A screened interlayer exciton in a magnetic field

For layers 0.25 apart with screening length r₀ = 3, the attraction is modelled as v = ∫₀^∞ e^(−t) dt/√(r² + 0.0625 + 9t²). In excitonic units the relative motion in the continuum plane has H = −½∇² + V, with V = −v + 0.00125r² for equal masses and zero pseudomomentum in a field B = 0.1. Enclose E, the lowest level with angular momentum m = 3.

Bounds are rounded outwards (lower ones down, upper ones up), and coefficients so as to lower each tangent and raise the parabola. Gaps and percentages come from the printed numbers.

On radial functions, with measure r dr, H = −½(d²/dr² + (1/r)d/dr) + 4.5/r² + V. Near 0, v ≈ 0.8926, and far out v ≈ 1/r − 9.03125/r³. Since V ≥ −1/r, the Coulomb level with no nodes, n = 7/2, gives E ≥ −1²/(2·3.5²) = −2/49. V is convex in 1/r, so it lies above its tangent at r = 7, 0.1654 − 1.632/r. Hence E ≥ 0.1654 − 1.632²/(2·3.5²) ≥ 0.0566. V is concave in r², so it lies below the parabola −0.1685 + 0.002093r² that touches at r = 7.8. Its frequency is ω = √0.004186, so E ≤ −0.1685 + 4ω ≤ 0.0903.

The positive function ψ = r³ (r + 49)^(137.2) exp(−2.93r) has
  Hψ/ψ = V − 4.29245 + 0.455/r + 411.796/(r + 49) − 9343.32/(r + 49)².
Interval arithmetic shows that this exceeds 0.078 everywhere, so by Barta's theorem E does too.
Some values, each from the unrounded v:
r | r·v | V | tangent | parabola | Hψ/ψ
0.2 | 0.163 | −0.817 | −7.99 | −0.168 | 1.68
0.8 | 0.432 | −0.540 | −1.87 | −0.167 | 0.238
2 | 0.659 | −0.324 | −0.651 | −0.160 | 0.0930
4 | 0.812 | −0.183 | −0.243 | −0.135 | 0.0819
6 | 0.881 | −0.102 | −0.107 | −0.0932 | 0.0801
8 | 0.918 | −0.0347 | −0.0386 | −0.0345 | 0.0785
10 | 0.940 | 0.0310 | 0.00220 | 0.0408 | 0.0795
20 | 0.981 | 0.451 | 0.0838 | 0.669 | 0.187
40 | 0.995 | 1.98 | 0.125 | 3.18 | 1.14

Temple's E ≥ ⟨H⟩ − variance/(ρ − ⟨H⟩) needs a floor ρ under all but one level of m = 3. The tangent at r = 8.6, with n = 9/2, gives 0.2651 − 2.412²/(2·4.5²) ≥ 0.1214. Counting nodes in a staircase below V gives ρ = 0.186. The trial φ = r³ (1 + 0.62r)exp(−0.62r) has Hφ = r³ (1.5376 − 0.119164r)exp(−0.62r) + Vφ, so ⟨H⟩ ≈ 0.1281 − 0.1277 + 0.0835 = 0.0839, the first term being kinetic, with variance 9.22e-4. Subtracting 9.22e-4/0.102 gives E ≥ 0.0748.

Lehmann's and Ritz's bounds from r³ (1 + αr)exp(−αr), with a geometric sequence of α chosen afresh in each row. The moments (uncertified) are Ritz's, and the variance is that of the mixture with the highest Temple bound. Gaps are relative to the last ⟨v⟩.
functions | first α | ratio | ⟨r⟩ | ⟨v⟩ | variance | lower | upper | gap/⟨v⟩ | seconds, given the α
1 | 0.62 | – | 7.77 | 0.128 | 9.2e-4 | 0.0748 | 0.0839 | 0.071 | 0.006
2 | 0.75 | 1.2 | 7.45 | 0.130 | 4.3e-4 | 0.0778 | 0.0811 | 0.026 | 0.007
3 | 0.54 | 1.2 | 7.58 | 0.128 | 1.3e-4 | 0.0793 | 0.0804 | 0.0086 | 0.009
5 | 0.6 | 1.2 | 7.57 | 0.128 | 4.4e-5 | 0.07991 | 0.08010 | 0.0015 | 0.01
8 | 0.7 | 1.2 | 7.56 | 0.128 | 4.3e-6 | 0.080016 | 0.080037 | 1.6e-4 | 0.02
12 | 0.3 | 1.2 | 7.56 | 0.128 | 1.0e-7 | 0.08003311 | 0.08003397 | 6.7e-6 | 0.02
17 | 0.2 | 1.2 | 7.56 | 0.128 | 4.1e-8 | 0.08003357 | 0.08003393 | 2.8e-6 | 0.02

So 0.08003357 ≤ E ≤ 0.08003393. Half of the variance comes from r < 9.0 with one function, and from r < 20 with 17. Relative to ⟨v⟩, the earlier lower bounds fall short of the best upper one by 94% (Coulomb), 18% (tangent) and 1.6% (Barta).

Varying B:
B | tangent | parabola | lower | upper
0.035 | −0.0178 | −0.0019 | −0.01050 | −0.01049
0.07 | 0.0198 | 0.0452 | 0.03547 | 0.03548
0.1 | 0.0566 | 0.0903 | 0.08003 | 0.08004
0.14 | 0.1102 | 0.1544 | 0.14337 | 0.14338
0.28 | 0.314 | 0.3947 | 0.38221 | 0.38223